Cluster expansion of a lattice gas on the triangular bilayer: how to share the energy among clusters

The infinite triangular bilayer consists of the integer points (x, y, z) with z = 0 or 1, with metric R² = x² + xy + y² + z². Each site has an occupation n = 0 or 1, and H = Σ V nᵢnⱼ + Σ W nᵢnⱼnₖ + Σ Y nᵢnⱼnₖnₗ − Σ μ nᵢ, counting each pair once, with couplings labelled by symmetry class. W acts on every image of the equilateral triangle (0,0,0), (1,0,0), (0,1,0) (2 per site). Y acts on every image of the square (0,0,0), (1,0,0), (0,0,1), (1,0,1) (3/2 per site).

class | R² | example | pairs per site
1 | 1 | (0,0,0) to (1,0,0), Δz = 0 | 3
1′ | 1 | (0,0,0) to (0,0,1), Δz = ±1 | 1/2
3 | 3 | (0,0,0) to (1,1,0) | 3

Bound the ground-state energy per site, E₀, for (V₁, V₁′, V₃, W, Y, μ) = (2, −2, 1, −1, 1, 9), (5, 2, 2, −1, −1, 14) and (5, 2, −3, 1, 2, 33).

With spatial averages θ = ⟨n⟩, P = ⟨nᵢnⱼ⟩, T = ⟨nᵢnⱼnₖ⟩ and U = ⟨nᵢnⱼnₖnₗ⟩, the energy per site is E = 3V₁P₁ + (1/2)V₁′P₁′ + 3V₃P₃ + 2WT + (3/2)YU − μθ. If a cluster's energy ε averages to E over its symmetry images, then E₀ ≥ min ε. Equal shares divide each coefficient by the number of such terms in the cluster. Optimized shares, from a linear program, move weight between terms that are congruent under the lattice's symmetries. Consistent marginals also allow differences of congruent products that are not in H, which average to zero too. Every bound is checked exactly on all states. The clusters need not be nested, and a site's letter also stands for its value.

sites | cluster | terms in θ, P₁, P₁′, P₃, T, U | states up to symmetry
6 | a (0,0,0), b (1,0,0), c (0,1,0), d (1,1,0), e (1,0,1), f (0,1,1) | 6, 6, 2, 1, 2, 1 | 30
8 | a (0,0,0), b (1,0,0), c (0,1,0), d (1,1,0), e (0,0,1), f (1,0,1), g (0,1,1), k (1,1,1) | 8, 10, 4, 2, 4, 5 | 58
10 | a (0,0,0), b (1,0,0), c (2,0,0), d (0,1,0), e (1,1,0), f (0,0,1), g (1,0,1), k (2,0,1), l (0,1,1), m (1,1,1) | 10, 14, 5, 4, 6, 7 | 288
14 | a (1,0,0), b (2,0,0), c (0,1,0), d (1,1,0), e (2,1,0), f (0,2,0), g (1,2,0), k (1,0,1), l (2,0,1), m (0,1,1), o (1,1,1), p (2,1,1), r (0,2,1), s (1,2,1) | 14, 24, 7, 12, 12, 12 | 904

The 6-site cluster can be checked by hand. The table below lists its states up to symmetry, with their sums of the terms in θ, P₁, P₁′, P₃, T, U, and their energies.
For (2, −2, 1, −1, 1, 9), equal shares for (θ, P₁, P₁′, P₃, T, U) are (−3/2, 1, −1/2, 3, −1, 3/2), which gives ε₁ ≥ −9/2. Adding (e + f) − (3/2)(a + d) + (1/2)(b + c) + (3/2)ef − (1/2)(ab + ac + bd + cd) + (1/2)bc − (aef + def) + (1/2)(abf + ace + bdf + cde) − (3/2)(bef + cef) + (abe + acf + bde + cdf) − (1/2)(bce + bcf), which averages to 0, gives ε₁′ ≥ −7/2.
For (5, 2, 2, −1, −1, 14), equal shares are (−7/3, 5/2, 1/2, 6, −1, −3/2), which gives ε₂ ≥ −29/6. Adding (131/72)(e + f) − (35/36)(a + d) − (61/72)(b + c) − (11/12)ef + (5/24)(ab + ac + bd + cd) + (1/12)bc + (1/24)(ae + af + de + df) − (1/12)(bf + ce) − (10/9)(aef + def) + (5/9)(abf + ace + bdf + cde) − (1/24)(bef + cef) − (1/36)(abe + acf + bde + cdf) + (7/72)(bce + bcf), which averages to 0, gives ε₂′ ≥ −34/9.
For (5, 2, −3, 1, 2, 33), equal shares are (−11/2, 5/2, 1/2, −9, 1, 3), which gives ε₃ ≥ −57/2. Adding −(10/3)(e + f) + (10/3)(a + d) + (9/2)ef − (9/2)bc + (2/3)(ae + af + de + df) − (4/3)(bf + ce), which averages to 0, gives ε₃′ ≥ −68/3.

abcdef | sums of its terms | 2ε₁ | 2ε₁′ | 6ε₂ | 72ε₂′ | 2ε₃ | 6ε₃′
000000 | 0, 0, 0, 0, 0, 0 | 0 | 0 | 0 | 0 | 0 | 0
000001 | 1, 0, 0, 0, 0, 0 | −3 | −1 | −14 | −37 | −11 | −53
000011 | 2, 1, 0, 0, 0, 0 | −4 | 3 | −13 | 40 | −17 | −64
000100 | 1, 0, 0, 0, 0, 0 | −3 | −6 | −14 | −238 | −11 | −13
000101 | 2, 0, 0, 0, 0, 0 | −6 | −7 | −28 | −272 | −22 | −62
000111 | 3, 1, 0, 0, 0, 0 | −7 | −5 | −27 | −272 | −28 | −69
001000 | 1, 0, 0, 0, 0, 0 | −3 | −2 | −14 | −229 | −11 | −33
001001 | 2, 0, 1, 0, 0, 0 | −7 | −4 | −25 | −230 | −21 | −83
001010 | 2, 0, 0, 0, 0, 0 | −6 | −3 | −28 | −272 | −22 | −94
001011 | 3, 1, 1, 0, 0, 0 | −8 | −3 | −24 | −162 | −27 | −102
001100 | 2, 1, 0, 0, 0, 0 | −4 | −7 | −13 | −272 | −17 | −31
001101 | 3, 1, 1, 0, 0, 0 | −8 | −7 | −24 | −272 | −27 | −77
001110 | 3, 1, 0, 0, 0, 0 | −7 | −7 | −27 | −272 | −28 | −88
001111 | 4, 2, 1, 0, 0, 0 | −9 | −7 | −23 | −241 | −33 | −92
011000 | 2, 1, 0, 0, 0, 0 | −4 | −1 | −13 | −272 | −17 | −78
011001 | 3, 1, 1, 0, 0, 0 | −8 | −4 | −24 | −272 | −27 | −136
011011 | 4, 2, 2, 0, 0, 1 | −7 | −5 | −29 | −272 | −26 | −134
011100 | 3, 3, 0, 0, 1, 0 | −5 | −7 | −3 | −192 | −16 | −55
011101 | 4, 3, 1, 0, 1, 0 | −9 | −7 | −14 | −151 | −26 | −109
011111 | 5, 4, 2, 0, 1, 1 | −8 | −7 | −19 | −190 | −25 | −103
100100 | 2, 0, 0, 1, 0, 0 | 0 | −6 | 8 | −44 | −40 | −80
100101 | 3, 0, 0, 1, 0, 0 | −3 | −7 | −6 | −75 | −51 | −125
100111 | 4, 1, 0, 1, 0, 0 | −4 | −7 | −5 | −152 | −57 | −128
101100 | 3, 2, 0, 1, 0, 0 | 1 | −6 | 24 | 117 | −41 | −83
101101 | 4, 2, 1, 1, 0, 0 | −3 | −4 | 13 | 118 | −51 | −125
101110 | 4, 2, 0, 1, 0, 0 | −2 | −5 | 10 | 160 | −52 | −136
101111 | 5, 3, 1, 1, 0, 0 | −4 | −5 | 14 | 112 | −57 | −136
111100 | 4, 5, 0, 1, 2, 0 | 0 | −7 | 43 | 320 | −33 | −86
111101 | 5, 5, 1, 1, 2, 0 | −4 | −4 | 32 | 402 | −43 | −136
111111 | 6, 6, 2, 1, 2, 1 | −3 | −3 | 27 | 324 | −42 | −126

For (2, −2, 1, −1, 1, 9), take particles only where y ≡ 0 mod 2 (4-site cell). Its moments (θ, P₁, P₁′, P₃, T, U) are (1/2, 1/6, 1/2, 1/6, 0, 1/6), so E₀ ≤ −13/4. The table gives a lowest state of each cluster under equal shares, and its lower bounds. Gaps, in brackets, are relative to the ordering energy (a uniformly random configuration’s energy minus this one’s), −85/32 + 13/4 = 19/32. An entry “same” repeats the bound to its left.

sites | lowest state | equal | optimized | marginals
6 | 001111 | −9/2 (211%) | −26/7 (78%) | −7/2 (42%)
8 | 01111110 | −87/20 (185%) | −25/7 (54%) | −7/2 (42%)
10 | 1010011100 | −283/70 (134%) | −99/28 (48%) | −7/2 (42%)
14 | 01101100110110 | −97/28 (36%) | −13/4 | same

So E₀ = −13/4. On 6 sites equal shares pick 001111, which, averaged over the cluster's symmetries, gives ⟨a⟩ = 1/2 but ⟨e⟩ = 1, although these are congruent. On 6 sites optimized shares still allow 001101 (2/7), 001111 (2/7), 011101 (2/7) and 100100 (1/7), which give ⟨abe⟩ = 3/14 but ⟨bef⟩ = 1/7.

For (5, 2, 2, −1, −1, 14), take particles only where y + z ≡ 0 mod 2 (4-site cell). Its moments are (1/2, 1/6, 0, 1/6, 0, 0), so E₀ ≤ −7/2. Gaps, in brackets, are relative to the ordering energy, −59/32 + 7/2 = 53/32.

sites | lowest state | equal | optimized | marginals
6 | 011011 | −29/6 (81%) | −55/14 (26%) | −34/9 (17%)
8 | 00111100 | −4 (30%) | −27/7 (22%) | −34/9 (17%)
10 | 1010010100 | −26/5 (103%) | −27/7 (22%) | −34/9 (17%)
14 | 00101000100010 | −4 (30%) | −7/2 | same

So E₀ = −7/2. On 6 sites optimized shares still allow 000101 (2/7), 001100 (2/7), 001110 (2/7) and 011011 (1/7), which give ⟨abf⟩ = 1/14 but ⟨aef⟩ = 0.

For (5, 2, −3, 1, 2, 33), take vacancies only where x − y − z ≡ 0 mod 3 (6-site cell). Its moments are (2/3, 1/3, 1/3, 2/3, 0, 0), so E₀ ≤ −68/3. Gaps, in brackets, are relative to the ordering energy, −229/16 + 68/3 = 401/48.

sites | lowest state | equal | optimized | marginals
6 | 100111 | −57/2 (70%) | −23 (4.0%) | −68/3
8 | 10111101 | −109/4 (55%) | −68/3 | same
10 | 1011110111 | −941/35 (51%) | −68/3 | same
14 | 11101111110111 | −192/7 (57%) | −68/3 | same

So E₀ = −68/3. On 6 sites equal shares pick 100111, which gives ⟨bc⟩ = 0 but ⟨ef⟩ = 1. On 6 sites optimized shares still allow 011001 (1/4), 101111 (1/2) and 111101 (1/4), which give ⟨bf⟩ = 1/2 but ⟨ae⟩ = 5/8.

The linear programs for the two largest clusters took 0.2 s on 10 sites and 0.4 s on 14 sites.